Periodic minorants for the fluxonium potential 2φ² + 2 cos φ

A Josephson junction shunted by an inductor, at half a flux quantum, has H = 4n² + V in units of its charging energy, with V = 2φ² + 2 cos φ. Here n = −i d/dφ, and φ runs over the whole line. Bound the two lowest levels, E₀ and E₁.

Bounds, including those on π² and E₁ − E₀, are rounded outwards (lower ones down, upper ones up). Gaps come from the printed numbers.

Replacing the cosine by −2 leaves an oscillator of frequency √32, so E₀ ≥ 0.82 and E₁ ≥ 6.48. To do better, take a whole number M, put z = cos(φ/M), and keep the first J of the positive terms in φ² = M²[2(1 − z) + (1/3)(1 − z)² + (4/45)(1 − z)³ + …], for |φ| ≤ πM. Neumann cuts at ±πM only lower the levels, so in each parity the lesser of the inner level and the least V outside is a lower bound. With M = 2, V > 76.4 outside, as π² > 9.8, and J = 1 gives V ≥ 4z² − 16z + 14 inside. The inner problem's lowest even and odd states ψ have the sign of a factor G, so μₜ = ∫zᵗGψ dφ are moments of a positive measure (Handy and Bessis). Write (H − E)Gh(z) = GR, with primes for d/dz. Then ∫GRψ dφ = 0 is their recursion.
For E₀, with G = 1 and μ₀ = 1:
  R = (z² − 1)h″ + zh′ + (4z² − 16z + 14 − E)h
  4μₜ₊₂ − 16μₜ₊₁ + [(t² + 14) − E]μₜ − t(t − 1)μₜ₋₂ = 0
  μ₂ = −3.5 + 0.25E + 4μ₁
  μ₃ = −14 + E + 12.25μ₁ + 0.25Eμ₁
  μ₄ = (−636 + 32E + E² + 496μ₁ + 32Eμ₁)/16
At E = 4.083,
  h = z⁴ + 2.4z³ + 3.2z² + 2.24z + 0.664
  h′ = 4z³ + 7.2z² + 6.4z + 2.24
  h″ = 12z² + 14.4z + 6.4
  R = 4z⁶ − 6.4z⁵ + 0.317z⁴ + 3.1608z³ − 0.6496z² − 0.56992z + 0.184888
R is positive for −1 < z < 1, with minimum 0.0044 at z ≈ 0.889. As h > 0 too, the local energy E + R/h exceeds E, and E₀ > 4.083 (Barta).
For E₁, with G = sin(φ/4) and μ₀ = 1:
  R = (z² − 1)h″ + (2z + 1)h′ + (4z² − 16z + 14.25 − E)h
  4μₜ₊₂ − 16μₜ₊₁ + [0.25(4t² + 4t + 57) − E]μₜ + tμₜ₋₁ − t(t − 1)μₜ₋₂ = 0
  μ₂ = (−57 + 4E + 64μ₁)/16
  μ₃ = (−232 + 16E + 191μ₁ + 4Eμ₁)/16
  μ₄ = (−10103 + 472E + 16E² + 6912μ₁ + 512Eμ₁)/256
At E = 8.365,
  h = z⁴ + 2.4z³ + 3.4z² + 2.465z + 0.755
  h′ = 4z³ + 7.2z² + 6.8z + 2.465
  h″ = 12z² + 14.4z + 6.8
  R = 4z⁶ − 6.4z⁵ + 1.085z⁴ + 2.384z³ − 0.811z² − 0.243475z + 0.108175
R is positive for −1 < z < 1, with minimum 0.011 at z ≈ 0.790. Also h > 0, so E₁ > 8.365.

The table has the best bounds found for other M and J too, each with an exactly checked h. Diagonalization guides the choice of M, E and the highest moment, and the times leave out the lower orders run first. The gap is from E₀'s lower bound to its best upper bound, which is given below, relative to E₁ − E₀ ≈ 4.63.

M | J | highest moment in either parity | E₀ ≥ | E₁ ≥ | gap | seconds
2 | 1 | 8 | 4.086 | 8.37 | 0.021 | 0.1
2 | 2 | 12 | 4.170 | 8.745 | 0.0026 | 0.2
3 | 1 | 12 | 4.140 | 8.62 | 0.0090 | 0.2
3 | 3 | 16 | 4.18164 | 8.8100 | 4.8×10⁻⁵ | 0.3
4 | 4 | 20 | 4.1818595 | 8.811618 | 6.8×10⁻⁷ | 0.5
5 | 8 | 24 | 4.181862604 | 8.8116428 | 8.2×10⁻⁹ | 0.9

For M = 3 and J = 3 the potential is 6.4z³ + 10.8z² − 58.8z + 43.6. Moments up to z⁴, z⁸, z¹² and z¹⁶ give E₀ ≥ 2.2, 4.1741, 4.18162 and 4.18164.

From above, a Gaussian of variance v, and φ times it, have the energies
  1/v + 2v + 2 exp(−0.5v)
  3/v + 6v + 2(1 − v) exp(−0.5v)

oscillator states of each parity | v | E₀ ≤ | E₁ ≤
1 | 1 | 4.214 | 9.01
4 | 0.7 | 4.18186339 | 8.8116476
12 | 0.7 | 4.181862642 | 8.8116441
45 | 0.3 | 4.181862642 | 8.8116441

So the best bounds put the transition energy E₁ − E₀ in [4.62978015, 4.62978150].